¹⁹²Pb in the i13/2–p3/2–f5/2–p1/2 shell model with a Gaussian force

¹⁹²Pb is modelled as ten neutrons outside an inert ¹⁸²Pb core, in the finite basis of the orbits 0i13/2, 2p3/2, 1f5/2 and 2p1/2 at ε = 0, 0.7, 1 and 1.6 MeV. They interact only through the force v exp(−r₁₂²/(0.8 b)²), for oscillator orbitals of length b, with v = −40 MeV in spin singlets and 8 MeV in triplets. Bound the ground-state energy E, the lowest of 262,147 levels.

Bounds are rounded outwards (lower ones down, upper ones up). Gaps come from the printed numbers, and each set of other percentages is rounded to sum to 100%, counting any unlisted rest.

Some diagonal elements of the interaction V, in MeV:
i13/2–i13/2, J = 0, 2, 4, 6, 8, 10, 12: −1.13, −0.48, −0.23, −0.14, −0.09, −0.05, −0.03
i13/2–p3/2, J = 5…8: −0.34, 0.02, −0.12, 0.08
i13/2–f5/2, J = 4…9: 0.14, 0.01, 0.02, −0.10, −0.01, −0.44
p3/2–p3/2, J = 0, 2: −1.04, −0.25
p3/2–f5/2, J = 1…4: 0.14, −0.03, −0.0007, −0.40
f5/2–f5/2, J = 0, 2, 4: −0.75, −0.23, −0.08
Between J = 0 pairs in i13/2, p3/2, f5/2, p1/2, V ≈ [−1.13, −0.29, −0.53, −0.22; −0.29, −1.04, −0.44, −0.81; −0.53, −0.44, −0.75, −0.29; −0.22, −0.81, −0.29, −0.46].

Average over all determinants of (i13/2)¹⁰. Pair counts times means of the unrounded V are 45·(−0.1195) for i13/2–i13/2. With Σε = 0, this centroid gives E ≤ −5.37.

H is the sum over 45 pairs of V + (ε₁ + ε₂)/9, whose lowest eigenvalues are at least −2.010 (J = 0⁺), −1.018 (J = 2⁺), −0.896 (J = 0⁺), −0.460 (J = 2⁺) and −0.368 (J = 4⁺). So E ≥ 45·(−2.010) ≥ −90.45. By Yang's bound one pair state holds at most 10·18/(2·26) = 45/13 pairs, so filling the multiplets gives E ≥ (45/13)·(−2.010) + (225/13)·(−1.018) + (45/13)·(−0.896) + (225/13)·(−0.460) + (45/13)·(−0.368) ≥ −36.92.

Minimizing ⟨H⟩ over two-body density matrices that obey necessary conditions gives a lower bound. Coupled to good angular momentum, the matrix has 67 entries. D, Q and G require ⟨O†O⟩ ≥ 0 for O = aa, a†a† and a†a, and T1 and T2 require ⟨O†O + OO†⟩ ≥ 0 for a†a†a† and a†a†a, in blocks labelled by the rank and parity of O. Where a row's optimum clearly violates a block not yet imposed, one is named.
conditions | blocks, largest size | E ≥ | gap | violated eigenvalue | time
D | 15, 6 | −90.4240 | 3015% | G(1⁺): −7.0 | 30 ms
DQ | 30, 6 | −88.2723 | 2937% | G(1⁺): −4.0 | 50 ms
DG | 35, 9 | −8.1924 | 3.4% | T2(11/2⁺): −0.13 | 90 ms
DQG | 50, 9 | −8.1924 | 3.4% | T2(11/2⁺): −0.13 | 70 ms
+T1 | 80, 16 | −8.1922 | 3.4% | T2(11/2⁺): −0.11 | 0.2 s
+T2 | 115, 50 | −8.1069 | 0.25% | – | 1 s
From above, Hartree–Fock (0.1 s) gives −6.0236, seniority 0 (23 states, 20 ms) gives −8.0992 and diagonalization in the better parity sector (131,161 states, 7 s) gives −8.1001. So −8.1069 ≤ E ≤ −8.1001 MeV, with the lower bound from the +T2 row, whose own certificate isn't printed. Gaps to that upper bound are shares of 2.7301 MeV, the trial state's gain below the centroid.

In the trial state, the DQG certificate's squares make up its gap of 0.0923 MeV (D 64%, G 36%). Of its 20 G blocks, these matter most. Listed, from unrounded values, are the lowest eigenvalue at the DQ optimum, the MeV lost if the block is dropped, its squares' value in the trial state, and the main transitions in its leading square.
block | eigenvalue | loss | value | transitions
(1⁺) | −4.00 | 7.1 | 0.003 | 34% i13/2→i13/2, 28% p3/2→p3/2, 10% p1/2→p3/2
(3⁺) | −4.00 | 0.70 | <0.001 | 70% i13/2→i13/2, 11% p3/2→p3/2, 6% p1/2→f5/2
(4⁻) | −2.92 | 0.25 | 0.002 | 87% f5/2→i13/2, 13% i13/2→f5/2
(9⁺) | −2.58 | 0.17 | <0.001 | 100% i13/2→i13/2
(5⁺) | −3.32 | 0.15 | <0.001 | 72% i13/2→i13/2, 28% f5/2→f5/2
(5⁻) | −3.20 | 0.14 | 0.002 | 50% p3/2→i13/2, 35% f5/2→i13/2, 11% i13/2→p3/2
(6⁻) | −3.20 | 0.084 | 0.003 | 43% p1/2→i13/2, 23% f5/2→i13/2, 20% p3/2→i13/2
(7⁻) | −3.20 | 0.052 | 0.01 | 40% p1/2→i13/2, 35% f5/2→i13/2, 10% p3/2→i13/2

The orbits' occupations (uncertified), and the number of pairs in the fullest J = 0 state, with I the total spin:
optimum | i13/2 | p3/2 | f5/2 | p1/2 | pairs | ⟨I²⟩
DQ | 4.51 | 2.00 | 2.49 | 1.00 | 45.00 | −2000.1
DQG | 8.19 | 0.87 | 0.73 | 0.22 | 2.74 | 0.0
+T1 | 8.17 | 0.88 | 0.73 | 0.22 | 2.76 | 0.0
+T2 | 8.21 | 0.87 | 0.74 | 0.17 | 2.94 | 0.1
Hartree–Fock | 10.00 | 0 | 0 | 0 | 0.71 | 24.0
seniority 0 | 8.18 | 0.89 | 0.75 | 0.17 | 2.96 | 0
diagonalization | 8.19 | 0.89 | 0.75 | 0.17 | 2.95 | 0

With ⟨H⟩ ≤ −8.09 (just above the upper bound) added, the last rung proves that the lowest state has, on average, 7.81 to 8.60 nucleons in i13/2, 0.62 to 1.15 in p3/2, 0.54 to 0.96 in f5/2 and 0.09 to 0.27 in p1/2. So i13/2 holds at least 1.40 fewer than the 10 of simple filling.